²⁵Ne in the p1/2–s1/2–d5/2 shell model with a Gaussian force, spin 7/2

²⁵Ne is modelled as four protons and nine neutrons outside an inert ¹²C core, in the finite basis of the orbits 0p1/2, 1s1/2 and 0d5/2 at ε = 0, 3.1 and 3.9 MeV. They interact only through the force v exp(−r₁₂²/b²), for oscillator orbitals of length b, with v = −36, −24, −6 and 15 MeV in triplet-even, singlet-even, triplet-odd and singlet-odd states. Bound E, the lowest of the 57 levels with spin I = 7/2 and either parity.

Bounds are rounded outwards (lower ones down, upper ones up). Gaps come from the printed numbers.

Diagonal elements of the interaction V, in MeV:
p1/2–p1/2, J = 0, 1: −1.63, −2.87
p1/2–s1/2, J = 0, 1: −3.46, −1.96 (T = 0) and −0.42, −1.05 (T = 1)
p1/2–d5/2, J = 2, 3: −2.90, −2.46 (T = 0) and −0.41, −1.34 (T = 1)
s1/2–s1/2, J = 0, 1: −1.95, −2.93
s1/2–d5/2, J = 2, 3: −0.69, −2.78 (T = 0) and −1.22, −0.28 (T = 1)
d5/2–d5/2, J = 0…5: −2.16, −1.15, −0.92, −1.24, −0.55, −2.82
Between J = 0 pairs in p1/2, s1/2, d5/2, V ≈ [−1.63, −0.31, −1.14; −0.31, −1.95, −0.64; −1.14, −0.64, −2.16].

Average over all determinants of protons (p1/2)² (s1/2)², neutrons (p1/2)² (s1/2)² (d5/2)⁵. Pair counts times means of the unrounded V, isospin 0 then 1, are 3·(−2.8654) + 3·(−1.6251) for p1/2–p1/2, 4·(−2.3352) + 12·(−0.8928) for p1/2–s1/2, 5·(−2.6426) + 15·(−0.9516) for p1/2–d5/2, 3·(−2.9295) + 3·(−1.9530) for s1/2–s1/2, 5·(−1.9111) + 15·(−0.6718) for s1/2–d5/2 and 10·(−0.7784) for d5/2–d5/2. With Σε = 31.9, this centroid, taken without regard to spin, is −71.18.

H is the sum over 78 pairs of V + (ε₁ + ε₂)/12, whose lowest eigenvalues, with their (J, T), are at least −3.640 (1⁺, 0), −3.206 (0⁻, 0), −2.995 (0⁺, 1) and −2.682 (3⁺, 0). So E ≥ 78·(−3.640) ≥ −283.92. By Sasaki's bound one pair state holds at most (13 − 1)/2 = 6 pairs, so filling the multiplets gives E ≥ 18·(−3.640) + 6·(−3.206) + 18·(−2.995) + 36·(−2.682) ≥ −235.22.

Minimizing ⟨H⟩ over two-body density matrices that obey necessary conditions gives a lower bound. Coupled to good angular momentum, the matrix has 30 entries, with ⟨I²⟩ = 63/4 (which fixes the spin only on average) and ⟨T²⟩ ≥ 35/4. D, Q and G require ⟨O†O⟩ ≥ 0 for O = aa, a†a† and a†a, and T1 and T2 require ⟨O†O + OO†⟩ ≥ 0 for a†a†a† and a†a†a, in blocks labelled by the rank, parity and isospin of O. Where a row's optimum clearly violates a block not yet imposed, one is named. The last row gives up isospin averaging, to fix exactly Z = 4 valence protons.
conditions | blocks, largest size | E ≥ | gap | violated eigenvalue | time
D | 16, 3 | −208.85 | 3607% | G(1⁺, 0): −15 | 30 ms
DQ | 32, 3 | −90.92 | 552% | G(1⁺, 0): −2.5 | 40 ms
DG | 36, 3 | −79.54 | 257% | Q(1⁺, 0): −0.21 | 40 ms
DQG | 52, 3 | −75.47 | 152% | T2(5/2⁺, 1/2): −0.18 | 60 ms
+T1 | 75, 8 | −73.72 | 106% | T2(5/2⁺, 1/2): −0.13 | 0.1 s
+T2 | 102, 24 | −72.59 | 77% | – | 0.2 s
+sharp Z | 110, 48 | −71.17 | 40% | – | 0.9 s
From above, diagonalization in the better parity sector (66 states, 40 ms) gives −69.61. So −71.17 ≤ E ≤ −69.61 MeV, with the lower bound from the +sharp Z row, whose own certificate isn't printed. Gaps to that upper bound are shares of 3.86 MeV, the depth of V's lowest eigenvalue.

In the trial state, the DQG certificate's squares make up its gap of 5.86 MeV (Q 48%, G 31%, D 21%). Of its 20 G blocks, these matter most. Listed, from unrounded values, are the lowest eigenvalue at the DQ optimum, the MeV lost if the block is dropped, its squares' value in the trial state, and the main transitions in its leading square.
block | eigenvalue | loss | value | transitions
(3⁺, 0) | −1.03 | 3.0 | 0.60 | 53% d5/2→s1/2, 38% d5/2→d5/2, 9% s1/2→d5/2
(1⁺, 0) | −2.50 | 0.48 | 0.57 | 89% p1/2→p1/2, 11% s1/2→s1/2
(2⁻, 0) | −0.38 | 0.059 | 0.05 | 99% d5/2→p1/2
(5⁺, 0) | −0.35 | 0.048 | 0.21 | 100% d5/2→d5/2
(1⁻, 0) | −0.95 | 0.031 | 0.09 | 93% s1/2→p1/2, 7% p1/2→s1/2
(1⁺, 1) | −0.50 | 0.019 | 0.19 | 93% p1/2→p1/2, 5% s1/2→s1/2
(0⁻, 1) | −0.17 | 0.0074 | 0.10 | 93% s1/2→p1/2, 7% p1/2→s1/2

The orbits' occupations (uncertified), and the number of pairs in the fullest J = 0 isotriplet:
optimum | p1/2 | s1/2 | d5/2 | pairs
DQ | 3.67 | 2.00 | 7.33 | 11.85
DQG | 3.95 | 3.24 | 5.81 | 3.03
+T1 | 3.89 | 2.93 | 6.19 | 3.10
+T2 | 3.96 | 3.47 | 5.56 | 2.98
diagonalization | 3.98 | 2.88 | 6.13 | 2.98

The lowest level of each of these spins, with the same H, has these two lower bounds and upper bound:
I | DQG | +T2, proton number fixed exactly | E ≤
1/2 | −76.21 | −70.07 | −69.59
3/2 | −76.10 | −71.18 | −68.56
5/2 | −75.86 | −71.85 | −71.79
7/2 | −75.47 | −71.17 | −69.61
9/2 | −74.92 | −69.98 | −69.15
11/2 | −74.18 | −68.49 | −68.29
13/2 | −73.29 | −66.69 | −66.67
Above the I = 5/2 level, I = 7/2 lies at 0.62 to 2.24, I = 1/2 lies at 1.72 to 2.26 and I = 9/2 lies at 1.81 to 2.70 MeV, and I = 3/2, 11/2 and 13/2 lie above it too. A mixture of the I = 5/2 and 13/2 trial states has the same ⟨I²⟩ as I = 7/2 and an energy of at most −70.89, so no further positivity condition could lift that spin's bound above that energy.